One electron on the bare nuclei of C₄H₃NO₂ (SMILES C#C/C=C\[N+](=O)[O-])

The 10 nuclei of C₄H₃NO₂ are fixed by this idealized Z-matrix, in bohr and degrees:
C1
C2 C1 2.25
C3 C2 2.7 C1 180
C4 C3 2.55 C2 128
N5 C4 2.75 C3 125 C2 0
O6 N5 2.35 C4 120 C3 0
O7 N5 2.35 C4 115 C3 180
H8 C1 2 C2 180
H9 C3 2.05 C2 115 C4 180
H10 C4 2.05 C3 125 C2 180
One nonrelativistic electron in ℝ³ has H = −½Δ − Σ Zᵢ/rᵢ in atomic units. We enclose the deepest levels of this ion, C₄H₃NO₂⁴⁹⁺.

Bounds are rounded outwards (lower ones down, upper ones up). Percentages come from the printed numbers.

Near a nucleus Z, the other 9 attract by Φ + U₁ + U₂ + …, where the multipole Uₗ has the angular mean square (Mₗrˡ)²/(2l+1), so M₁ is the field. Its 1s level should be near e = −Z²/2 − Φ. Distances are shown rounded, but all sums use them unrounded.
N5: Φ = 6/7.36 + 6/5.79 + 6/4.70 + 6/2.75 + 2×8/2.35 + 1/9.003 + 1/6.50 + 1/3.95 ≈ 12.635, so e ≈ −37.135. The fields, 1.4 from O6, 1.4 from O7, 0.79 from C4, 0.27 from C3 and 5 more, combine to M₁ = 0.305; M₂ = 0.890 and M₃ = 0.496.
O6: Φ = 6/6.20 + 6/5.30 + 6/5.39 + 6/4.42 + 7/2.35 + 8/4.17 + 1/7.49 + 1/7.42 + 1/6.09 ≈ 9.900, so e ≈ −41.900. The fields, 1.3 from N5, 0.46 from O7, 0.31 from C4, 0.21 from C2 and 5 more, combine to M₁ = 2.08; M₂ = 0.635 and M₃ = 0.245.
O7: Φ = 6/9.71 + 6/8.11 + 6/6.70 + 6/4.31 + 7/2.35 + 8/4.17 + 1/11.3 + 1/8.24 + 1/4.45 ≈ 8.979, so e ≈ −40.979. The fields, 1.3 from N5, 0.46 from O6, 0.32 from C4, 0.13 from C3 and 5 more, combine to M₁ = 2.26; M₂ = 0.685 and M₃ = 0.246.

Cutting space into disjoint balls and their exterior, with Neumann conditions, lowers every level. For a nucleus alone in a ball of radius d, the slopes of hydrogen's regular s and p solutions at Zd give floors, in units of Z²: O (d = 0.7) has its first two levels above −0.503×64 and −0.181×64; N (d = 0.8) has its first two levels above −0.503×49 and −0.181×49; C (d = 0.7) has no level under −0.522×36; H (d = 0.6) has no level under −2.557. In C4's ball the others attract by at most Σ Z/(distance − 0.7) ≈ 6/6.12 + 6/4.02 + 6/1.85 + 7/2.05 + 8/3.72 + 8/3.61 + 1/8.05 + 1/3.23 + 1/1.35, which rounds up to 14.7. The exterior's potential is harmonic, so it is lowest on some ball's surface. For each ball, here are that attraction, the floors under its first two levels, and the floor under the potential on its surface.
ball | others | first | second | surface
C1 | 10.8 | −29.6 | – | −19.4
C2 | 13.4 | −32.2 | – | −22.0
C3 | 13.7 | −32.5 | – | −22.3
C4 | 14.7 | −33.5 | – | −23.3
N5 | 17.7 | −42.4 | −26.6 | −26.5
O6 | 12.4 | −44.6 | −24.0 | −23.9
O7 | 11.2 | −43.4 | −22.8 | −22.7
H10 (the worst H) | 13.6 | −16.2 | – | −15.3
So at most 3 levels lie under ρ = −33.5, set by C4's first level, and the ground energy is at least −44.6, against −1250 for the united atom. The balls tried give no ρ a full hartree above the 1s levels of C, so those aren't enclosed.

With that count, Temple's lower bound lies about σ²/(−33.5 − e) under the energy of a trial function with variance σ². A plain 1s has σ² ≈ M₁²/Z² + 9M₂²/2Z⁴ + 45M₃²/Z⁶. The factor 1 + Σ Uₗ(1/(lZ²) + r/((l+1)Z)), over l ≤ L, cancels those multipoles and gains about 9M₁²/4Z⁴ + 15M₂²/2Z⁶ + 525M₃²/8Z⁸.
N5: σ² ≈ 0.305²/49 + 0.890²/534 + 0.496²/2614 ≈ 0.0035, and with every remainder bounded it is at most 0.0036, costing 0.0036/3.64 = 0.00099. Polarizing gains 8.7×10⁻⁵ + 5.0×10⁻⁵ + 2.8×10⁻⁶, and leaves σ² ≤ 0.0017, 0.00012, 6.3×10⁻⁶ for L = 1, 2, 3.
O6: σ² ≈ 2.08²/64 + 0.635²/910 + 0.245²/5825 ≈ 0.068, and with every remainder bounded it is at most 0.068, costing 0.068/8.40 = 0.0081. Polarizing gains 0.0024 + 1.2×10⁻⁵ + 2.3×10⁻⁷, and leaves σ² ≤ 0.00067, 6.1×10⁻⁵, 4.6×10⁻⁵ for L = 1, 2, 3.
O7: σ² ≈ 2.26²/64 + 0.685²/910 + 0.246²/5825 ≈ 0.080, and with every remainder bounded it is at most 0.081, costing 0.081/7.48 = 0.011. Polarizing gains 0.0028 + 1.3×10⁻⁵ + 2.4×10⁻⁷, and leaves σ² ≤ 0.00082, 8.0×10⁻⁵, 6.4×10⁻⁵ for L = 1, 2, 3.

Lehmann's method treats the 3 functions together: if (H−λ)(H−ρ) is negative on the span of m of them, m levels lie between λ and ρ. Terms between sites are bounded by Cauchy–Schwarz. This and Ritz's upper bounds take 0.3 s of interval arithmetic. The table has each level's enclosure without polarization, its widths before rounding as L grows, and the best enclosure.
level | near | L=0 | widths at L=1, 2, 3 | best | width/Φ
1 | O6 | [−41.9086, −41.9004] | 8×10⁻⁵, 7×10⁻⁶, 5×10⁻⁶ | [−41.902878, −41.902872] | 6×10⁻⁵%
2 | O7 | [−40.990, −40.978] | 0.0001, 1×10⁻⁵, 7×10⁻⁶ | [−40.981580, −40.981572] | 9×10⁻⁵%
3 | N5 | [−37.13645, −37.13546] | 0.0005, 3×10⁻⁵, 2×10⁻⁶ | [−37.135611, −37.135608] | 2×10⁻⁵%

The O levels spread over at least 0.921, from O6 up to O7. To more digits O7's e is in [−40.9787449, −40.9787448], so level 2 lies between 0.00282 and 0.00284 below it. The balls' −44.6 was 6.4% too low.